Ground-state bootstrap of coupled anharmonic modes

On the whole of ℝ², with ħ = 1, H = ½(p_x² + p_y²) + V and
  V = −x² + 0.5x⁴ − 0.5y² + y⁴ − x²y.
Bound the ground energy E₀ on both sides.

Bounds, including derived ones, are rounded outwards (lower ones down, upper ones up). Widths, growth factors and percentages come from the printed numbers, and keep two significant digits.

The ground state is invariant under x → −x. The partial derivatives of V are
  V_x = 2x³ − 2xy − 2x
  V_y = 4y³ − x² − y
Stationarity, ⟨[H, O]⟩ = 0, gives
  O = xp_x: ⟨p_x²⟩ = 2⟨x⁴⟩ − 2⟨x²y⟩ − 2⟨x²⟩
  O = yp_y: ⟨p_y²⟩ = 4⟨y⁴⟩ − ⟨x²y⟩ − ⟨y²⟩
  O = p_y: 4⟨y³⟩ − ⟨x²⟩ − ⟨y⟩ = 0
So E₀ = ⟨ε⟩, with ε = 1.5x⁴ + 3y⁴ − 2.5x²y − 2x² − y².

Every state has ⟨O†O⟩ ≥ 0, and the ground state also has ⟨O†[H, O]⟩ ≥ 0, as O cannot lower its energy. For O = ∂_x + W, with a polynomial W, these are ⟨P⟩ ≥ 0 and ⟨N⟩ ≥ 0, where
  P = xV_x + W² − W_x, N = ½V_xx − 2WV_x + 0.5|∇W|², and likewise in the other variables.

From below:
  O = ∂_x + 0.4x: P₁ = 2x⁴ − 2x²y − 1.84x² − 0.4
  O = ∂_y + 0.1 + 0.7y − 0.7x² + y²: P₂ = 0.49x⁴ − 1.4x²y² + 5y⁴ − 1.98x²y + 1.4y³ − 0.14x² − 0.31y² − 1.86y − 0.69
  ε − 0.5P₁ − 0.5P₂ = 0.255x⁴ + 0.7x²y² + 0.5y⁴ − 0.51x²y − 0.7y³ − 1.01x² − 0.845y² + 0.93y + 0.545
This equals −0.5 + vᵀGv, where the positive pivots of G's Gaussian elimination show that it is a sum of squares:
  v = (y², x², y, 1), G = [0.5, 0.35, −0.35, −0.7; 0.35, 0.255, −0.255, −0.505; −0.35, −0.255, 0.555, 0.465; −0.7, −0.505, 0.465, 1.045], pivots ≈ 0.50, 0.010, 0.30, 0.037
Hence E₀ ≥ −0.5.

From above:
  O = ∂_x + 1.7x: N₃ = −6.8x⁴ + 6.8x²y + 9.8x² − y + 0.445
  O = ∂_y + 2.6y: N₄ = −20.8y⁴ + 5.2x²y + 11.2y² + 2.88
  −ε − 0.222N₃ − 0.19N₄ − 0.147V_y = 0.0096x⁴ + 0.952y⁴ + 0.0024x²y − 0.588y³ − 0.0286x² − 1.128y² + 0.369y − 0.64599
This equals −1.08 + vᵀGv:
  v = (y², x², y, 1), G = [0.952, 0, −0.294, −0.61; 0, 0.0096, 0.0012, −0.0143; −0.294, 0.0012, 0.092, 0.1845; −0.61, −0.0143, 0.1845, 0.43401], pivots ≈ 0.95, 0.0096, 0.0011, 0.018
Hence E₀ ≤ 1.08.

Give weight 1 to x and y and weight 2 to each momentum. Both conditions, for all O up to a total weight, and stationarity, for products of two such O, form a semidefinite program in the moments. Its least and greatest ⟨H⟩ bound E₀, and its duals are checked exactly. The width between the bounds is relative to the zero-point energy, E₀ − min V ≈ 1.99.

constraints | free moments | lower | upper | width | seconds
⟨V⟩ with position moments only | 8 | −1.5548 | none | — | 0.02
weight 2, without ⟨O†[H, O]⟩ ≥ 0 | 7 | −0.31 | none | — | 0.04
weight 2 (8 operators) | 10 | −0.31 | 1.05 | 0.68 | 0.04
weight 3 (16 operators) | 20 | 0.394 | 0.65 | 0.13 | 0.08
weight 4 (30 operators) | 30 | 0.43511 | 0.497 | 0.031 | 0.2
weight 5 (50 operators) | 48 | 0.4357488 | 0.43654 | 4.0×10⁻⁴ | 0.8
weight 6 (80 operators) | 65 | 0.43575697 | 0.4357605 | 1.8×10⁻⁶ | 2
weight 7 (120 operators) | 93 | 0.43575714 | 0.43575716 | 1.0×10⁻⁸ | 10

Trial states give E₀ ≤ 0.489 (Hartree product) and E₀ ≤ 0.43575716 (44 oscillator states a variable). The bootstrap's upper bound passes the first at weight 5.

With constraints left out at weight 5, each bound's distance from the opposite end of the best interval, [0.43575714, 0.43575716], grows by the factor in brackets:

restriction | lower | upper
momenta appear in no product | 0.386 (×6000) | 0.83 (×500)
⟨O†O⟩ only without momenta | 0.4335 (×270) | 0.448 (×16)
⟨O†[H, O]⟩ ≥ 0 only to weight 4, stationarity kept | 0.43511 (×77) | 0.497 (×78)
⟨O†O⟩ only to weight 4 | 0.435663 (×11) | 0.4448 (×12)
no O of weight 5 acts on y | 0.43561 (×18) | 0.447 (×14)

The same constraints bound other means. The further columns are uncertified.

mean of | certified at weight 5 | a loose optimum at weight 2, without ⟨O†[H, O]⟩ ≥ 0 | Hartree product state
y | [0.31121, 0.31147] | 0.40 | 0.31
x² | [0.81960, 0.82032] | 1.459 | 0.76
y² | [0.41506, 0.41522] | 0.50 | 0.39
x²y² | [0.40638, 0.40687] | 0.73 | 0.30
x⁴ | [1.4357, 1.4378] | 2.135 | 1.23
p_x² | [0.4978, 0.4994] | 0.17 | 0.47

The loose optimum has ⟨x⁴⟩/⟨x²⟩² = 1.00, while the true ratio is in [2.133, 2.141]. The variance of y is at least 0.318, so the dipole sum rule makes its polarizability at least 4 × 0.318² ≥ 0.404. A Gaussian with variances 0.54 and 0.29, centred at (0, 0.21), gives E₀ ≤ 0.611, above the best upper bound by 8.8% of the zero-point energy.